Three-photon Rabi model with a Stark term and a Kerr term: which of two sectors lies lower

A doublet (σz = ±1, σ₊ = σ₋† = |↑⟩⟨↓|) couples to an untruncated oscillator a. In units of a's quantum,
H = a†a + 1.5σz + 0.1σz a†a + 0.1a†²a² + 0.3(a³ + a†³)(σ₊ + σ₋).
E₁ is the lowest energy among the states that H connects to |0,↓⟩ (no quanta), and E₂ the same for |1,↓⟩. Enclose E₂ − E₁.

Bounds are rounded outwards (lower ones down, upper ones up), and pivots are rounded down. Gaps come from the printed numbers.

First sector. a³σ₊ annihilates |0,↓⟩, and a†³σ₊ and a†³σ₋ alternately generate |0,↓⟩, |3,↑⟩, |6,↓⟩, |9,↑⟩, |12,↓⟩, …. In this chain d(n) = ⟨n|H|n⟩ and β(n) = ⟨n−1|H|n⟩², counting sites from 0.
|6j,↓⟩: d(2j) = 6j − 1.5 − 0.1(6j) + 0.1(6j)(6j−1) = 3.6j² + 4.8j − 1.5, β(2j) = 0.09(6j)(6j−1)(6j−2).
|6j+3,↑⟩: d(2j+1) = (6j+3) + 1.5 + 0.1(6j+3) + 0.1(6j+3)(6j+2) = 3.6j² + 9.6j + 5.4, β(2j+1) = 0.09(6j+3)(6j+2)(6j+1).
Thus d = −1.5, 5.4, 6.9, 18.6, 22.5, 39, 45.3, 66.6, … and β = 0, 0.54, 10.8, 45.36, 118.8, 245.7, 440.64, 718.2, ….

Second sector. a³σ₊ annihilates |1,↓⟩, and a†³σ₊ and a†³σ₋ alternately generate |1,↓⟩, |4,↑⟩, |7,↓⟩, |10,↑⟩, |13,↓⟩, ….
|6j+1,↓⟩: d(2j) = (6j+1) − 1.5 − 0.1(6j+1) + 0.1(6j+1)(6j) = 3.6j² + 6j − 0.6, β(2j) = 0.09(6j+1)(6j)(6j−1).
|6j+4,↑⟩: d(2j+1) = (6j+4) + 1.5 + 0.1(6j+4) + 0.1(6j+4)(6j+3) = 3.6j² + 10.8j + 7.1, β(2j+1) = 0.09(6j+4)(6j+3)(6j+2).
Thus d = −0.6, 7.1, 9, 21.5, 25.8, 43.1, 49.8, 71.9, … and β = 0, 2.16, 18.9, 64.8, 154.44, 302.4, 523.26, 831.6, ….

In the first sector, ψ = (100, −15, 9, −5, 3, −1) has Σψ² = 10341 and Σdψ² = −15000 + 1215 + 558.9 + 465 + 202.5 + 39 = −12519.6, and the links subtract 2(1500√0.54 + 135√10.8 + 45√45.36 + 15√118.8 + 3√245.7) ≥ 4119, so ⟨H⟩ ≤ (−12519.6 − 4119)/10341 ≤ −1.608. For any weight q > 0, a link can lower the energy by at most qψ(n)² + (β/q)ψ(n−1)², by a completed square. So H ≥ diag R, with R(n) = d(n) − q(n) − β(n+1)/q(n+1) and q(0) = 0. In the second sector, q(2j) = 0.09(6j+1)(6j) and q(2j+1) = 0.09(6j+4)(6j+3) give
R(2j) = 3.6j² + 6j − 0.6 − 0.09(6j+1)(6j) − (6j+2) = 0.36j² − 0.54j − 2.6,
R(2j+1) = 3.6j² + 10.8j + 7.1 − 0.09(6j+4)(6j+3) − (6j+5) = 0.36j² + 1.02j + 1.02.
Beyond site 7, R(n) ≥ R(8) = 1 ≥ x = −1.08, so there the pivots of H − x, eliminated inwards by p(n) = d(n) − x − β(n+1)/p(n+1), are at least q(n). From q(8) = 54, rounding down:
p(7): 72.98 − 1242/54 → 49.98
p(6): 50.88 − 831.6/49.98 → 34.241
p(5): 44.18 − 523.26/34.241 → 28.898
p(4): 26.88 − 302.4/28.898 → 16.415
p(3): 22.58 − 154.44/16.415 → 13.171
p(2): 10.08 − 64.8/13.171 → 5.16
p(1): 8.18 − 18.9/5.16 → 4.517
p(0): 0.48 − 2.16/4.517 → 0.001
All are positive, so E₂ ≥ −1.08 > −1.608 ≥ E₁.

Conversely, for E₂, ψ = (200, −64, 53, −31, 23, −13, 7, −3) has Σψ² = 48622 and Σdψ² = −24000 + 29081.6 + 25281 + 20661.5 + 13648.2 + 7283.9 + 2440.2 + 647.1 = 75043.5, and the links subtract 2(12800√2.16 + 3392√18.9 + 1643√64.8 + 713√154.44 + 299√302.4 + 91√523.26 + 21√831.6) ≥ 127063, so ⟨H⟩ ≤ (75043.5 − 127063)/48622 ≤ −1.069. For E₁, q(2j) = 0.09(6j)(6j−1) and q(2j+1) = 0.09(6j+3)(6j+2) give
R(2j) = 3.6j² + 4.8j − 1.5 − 0.09(6j)(6j−1) − (6j+1) = 0.36j² − 0.66j − 2.5,
R(2j+1) = 3.6j² + 9.6j + 5.4 − 0.09(6j+3)(6j+2) − (6j+4) = 0.36j² + 0.9j + 0.86.
Beyond site 5, R(n) ≥ R(6) = −1.24 ≥ x = −1.616, and from q(6) = 27.54:
p(5): 40.616 − 440.64/27.54 → 24.616
p(4): 24.116 − 245.7/24.616 → 14.134
p(3): 20.216 − 118.8/14.134 → 11.81
p(2): 8.516 − 45.36/11.81 → 4.675
p(1): 7.016 − 10.8/4.675 → 4.705
p(0): 0.116 − 0.54/4.705 → 0.001
Hence 0.528 ≤ E₂ − E₁ ≤ −1.069 + 1.616 = 0.547.

With more digits, and the two gaps' sum relative to the splitting of about 0.536:
last site kept | E₁ | E₂ | both gaps/splitting | decided | time
1 | [−2.80, −1.57] | [−2.78, −0.87] | 5.9 | no | 10 ms
3 | [−2.38, −1.60] | [−2.24, −0.99] | 3.8 | no | 10 ms
6 | [−1.6147, −1.6113] | [−1.088, −1.062] | 0.055 | yes | 10 ms
9 | [−1.61315, −1.61301] | [−1.0771, −1.0760] | 0.0023 | yes | 10 ms
12 | [−1.6131234, −1.6131205] | [−1.076870, −1.076848] | 4.6e-5 | yes | 10 ms
So 0.536250 ≤ E₂ − E₁ ≤ 0.536276 from the last row, against 0.9 without the coupling. The last row's upper states have ⟨a†a⟩ ≈ 0.196 and ⟨σz⟩ ≈ −0.947, against ⟨a†a⟩ ≈ 2.09 and ⟨σz⟩ ≈ −0.774 (uncertified).

With the couplings scaled by λ:
λ | E₂ − E₁
0.25 | [0.887, 0.888]
0.5 | [0.845, 0.846]
0.75 | [0.763, 0.764]
1 | [0.536, 0.537]
1.25 | [−0.0000240, −0.0000239]
1.5 | [0.0000000048, 0.0000000065]
2 | [−0.0000000006, 0.0000000006]
Both levels are continuous in λ, so they cross between λ = 1 and 1.25, and again between 1.25 and 1.5.